A particle in a convex pentagon

The vertices are A(0, 0), B(3, 0), C(7, 1), D(4, 7) and E(0, 2). Bound the lowest eigenvalue λ of the continuum −∇² with hard walls.

Bounds are rounded outwards (lower ones down, upper ones up), and mean energies are rounded up. Gaps and errors come from the printed bounds.

Each side has a linear function d that vanishes on it, and a point's distance from it is d/|∇d|.

side | function | length | value at (7/2, 5/2) | length/distance
AB | d₁ = y | 3 | 5/2 | 6/5
BC | d₂ = 4y + 3 − x | √17 | 19/2 | 34/19
CD | d₃ = 15 − 2x − y | 3√5 | 11/2 | 30/11
DE | d₄ = 5x + 8 − 4y | √41 | 31/2 | 82/31
EA | d₅ = x | 2 | 7/2 | 4/7

The area is S = 28, the perimeter P = 22.234, and the last column adds up to Q = 8.9333. As 13d₂ + 16d₃ + 9d₄ = 351, the inradius is R ≤ 351/(13√17 + 16√5 + 9√41) ≤ 2.388. With j = 2.4048255… the first zero of J₀, the classical inequalities for convex regions give:

name | inequality | bound
Hersch | λ ≥ (π/2R)² | 0.4326
Makai | λ ≥ (πP/4S)² | 0.3889
Faber–Krahn | λ ≥ πj²/S | 0.6488
Pólya–Szegő | λ ≤ j²Q/2S | 0.9226
Pólya | λ ≤ (πP/2S)² | 1.556

Next, |∇ψ|² = (1/3)(∂yψ)² + (2/5)(∂xψ − ∂yψ)² + (1/15)(3∂xψ + 2∂yψ)². The longest chords in these directions are (27/4)×(0, 1) (between D and (4, 1/4)), (13/3)×(1, −1) (between C and (8/3, 16/3)) and (15/8)×(3, 2) (between A and (45/8, 15/4)). On a chord t×v, the squared derivative along v costs at least π²/t², so λ ≥ π²(16/2187 + 18/845 + 64/3375) ≥ 0.4696.

Barta's bound is the infimum of −∇²φ/φ for a positive φ. With φ = d₁^0.2 d₂^0.8 d₃ d₄^0.9 d₅^0.1 that ratio is

0.16/d₁² + 2.72/d₂² + 3.69/d₄² + 0.09/d₅² − 1.28/(d₁d₂) + 0.4/(d₁d₃) + 1.44/(d₁d₄) + 3.2/(d₂d₃) + 30.24/(d₂d₄) + 0.16/(d₂d₅) + 10.8/(d₃d₄) + 0.4/(d₃d₅) − 0.9/(d₄d₅).

Exact Bernstein coefficients on 15 triangles show it to be at least 0.491. At (3.6, 2.5), where d = (2.5, 9.4, 5.3, 16, 3.6), it is 0.4922. This bound is below Faber–Krahn's.

Crouzeix–Raviart elements prove λ₂ ≥ 1.64, so Temple's bound is mean − variance/(1.64 − mean). The trial states are d₁d₂d₃d₄d₅ times a polynomial. The mean energy and variance below belong to the polynomial that is best for Temple, and Rayleigh's upper bound has its own.

degree | terms | mean | variance | Temple | Rayleigh | gap/Rayleigh | time
0 | 1 | 1.002 | 0.746 | no bound | 1.002 | – | 7 ms
1 | 3 | 0.8209 | 0.2022 | 0.5740 | 0.8034 | 29% | 8 ms
2 | 6 | 0.9341 | 0.2014 | 0.6487 | 0.7880 | 18% | 10 ms
4 | 15 | 0.9672 | 0.177 | 0.7041 | 0.7756 | 9.2% | 20 ms
6 | 28 | 0.9626 | 0.1664 | 0.7169 | 0.7704 | 6.9% | 30 ms
8 | 45 | 0.9646 | 0.1593 | 0.7287 | 0.7685 | 5.2% | 40 ms

Lehmann–Goerisch with 651 quintic finite-element functions gives 0.7664839 ≤ λ ≤ 0.7664841. Measured from the latter, Temple's error at degree 8 is about 19 times Rayleigh's. At B, with 166.0°, ψ grows as r^1.08, but these polynomials as r².